Anisotropic Rabi model with a Kerr term: bounds on ⟨σz⟩

A doublet (σz = ±1, σ₊ = σ₋† = |↑⟩⟨↓|) couples to an untruncated oscillator a. In units of a's quantum,
H = a†a + σz + 0.1a†²a² + 0.6(aσ₊ + a†σ₋) + (a†σ₊ + aσ₋).
Enclose ⟨σz⟩ in the lowest of the states that H connects to |0,↑⟩ (no quanta).

Bounds are rounded outwards (lower ones down, upper ones up), and pivots are rounded down. Widths come from the printed numbers.

aσ₋ annihilates |0,↑⟩, and a†σ₋ and a†σ₊ alternately generate |0,↑⟩, |1,↓⟩, |2,↑⟩, |3,↓⟩, |4,↑⟩, …. In this chain d(n) = ⟨n|H|n⟩ and β(n) = ⟨n−1|H|n⟩², counting sites from 0.
|2j,↑⟩: d(2j) = 2j + 1 + 0.1(2j)(2j−1) = 0.4j² + 1.8j + 1, β(2j) = 2j.
|2j+1,↓⟩: d(2j+1) = (2j+1) − 1 + 0.1(2j+1)(2j) = 0.4j² + 2.2j, β(2j+1) = 0.36(2j+1).
Thus d = 1, 0, 3.2, 2.6, 6.2, 6, 10, 10.2, … and β = 0, 0.36, 2, 1.08, 4, 1.8, 6, 2.52, ….

The lowest state is a trial state for H + εσz, whose lowest level therefore obeys E(ε) ≤ E(0) + ε⟨σz⟩. So E(0) is needed from above, and E(±ε) from below. The state ψ = (34, −100, 40, −15, 4, −1) has Σψ² = 12998 and Σdψ² = 1156 + 5120 + 585 + 99.2 + 6 = 6966.2, and the links subtract 2(3400√0.36 + 4000√2 + 600√1.08 + 60√4 + 4√1.8) ≥ 16891.5, so ⟨H⟩ ≤ (6966.2 − 16891.5)/12998 ≤ −0.7636. Its own value of σz, (1156 − 10000 + 1600 − 225 + 16 − 1)/12998 ≈ −0.573, is no bound.

For ε = 0.05, d(2j) = 0.4j² + 1.8j + 1.05 and d(2j+1) = 0.4j² + 2.2j − 0.05. For any weight q > 0, a link can lower the energy by at most qψ(n)² + (β/q)ψ(n−1)², by a completed square. So H ≥ diag R, with R(n) = d(n) − q(n) − β(n+1)/q(n+1) and q(0) = 0. The weights q(2j) = 1.6(2j) and q(2j+1) = 0.9(2j+1) give
R(2j) = 0.4j² + 1.8j + 1.05 − 1.6(2j) − 0.4 = 0.4j² − 1.4j + 0.65,
R(2j+1) = 0.4j² + 2.2j − 0.05 − 0.9(2j+1) − 0.625 = 0.4j² + 0.4j − 1.575.
Beyond site 5, R(n) ≥ R(6) = 0.05 ≥ x = −0.7933, so there the pivots of H − x, eliminated inwards by p(n) = d(n) − x − β(n+1)/p(n+1), are at least q(n). From q(6) = 9.6, rounding down:
p(5): 6.7433 − 6/9.6 → 6.1183
p(4): 7.0433 − 1.8/6.1183 → 6.7491
p(3): 3.3433 − 4/6.7491 → 2.7506
p(2): 4.0433 − 1.08/2.7506 → 3.6506
p(1): 0.7433 − 2/3.6506 → 0.1954
p(0): 1.8433 − 0.36/0.1954 → 0.0009
All are positive, so E(0.05) ≥ −0.7933.

For ε = −0.05, d(2j) = 0.4j² + 1.8j + 0.95 and d(2j+1) = 0.4j² + 2.2j + 0.05. The same q gives R(2j) = 0.4j² − 1.4j + 0.55 and R(2j+1) = 0.4j² + 0.4j − 1.475. Beyond site 5, R(n) ≥ R(6) = −0.05 ≥ x = −0.7356, and from q(6) = 9.6:
p(5): 6.7856 − 6/9.6 → 6.1606
p(4): 6.8856 − 1.8/6.1606 → 6.5934
p(3): 3.3856 − 4/6.5934 → 2.7789
p(2): 3.8856 − 1.08/2.7789 → 3.4969
p(1): 0.7856 − 2/3.4969 → 0.2136
p(0): 1.6856 − 0.36/0.2136 → 0.0002
So E(−0.05) ≥ −0.7356.

Hence ⟨σz⟩ ≥ (−0.7933 + 0.7636)/0.05 = −0.594 and ⟨σz⟩ ≤ (−0.7636 + 0.7356)/0.05 = −0.56. With more digits in the energies:
last site kept | ε | lower | upper | width/range of σz
2 | ±0.1 | −1.06 | −0.09 | 0.49
2 | ±0.01 | −5.12 | 3.97 | 4.5
2 | ±0.001 | −46.0 | 44.9 | 45
5 | ±0.1 | −0.598 | −0.554 | 0.022
5 | ±0.01 | −0.584 | −0.570 | 0.0070
5 | ±0.001 | −0.619 | −0.535 | 0.042
9 | ±0.1 | −0.597 | −0.555 | 0.021
9 | ±0.01 | −0.5789 | −0.5747 | 0.0021
9 | ±0.001 | −0.57701 | −0.57659 | 2.1e-4

The curvature −E″(0) ≈ 0.41 adds about 0.41|ε| to the width at small ε, while errors in the energies are divided by |ε|. From the row with last site 9 and ε = ±0.001, −0.57701 ≤ ⟨σz⟩ ≤ −0.57659.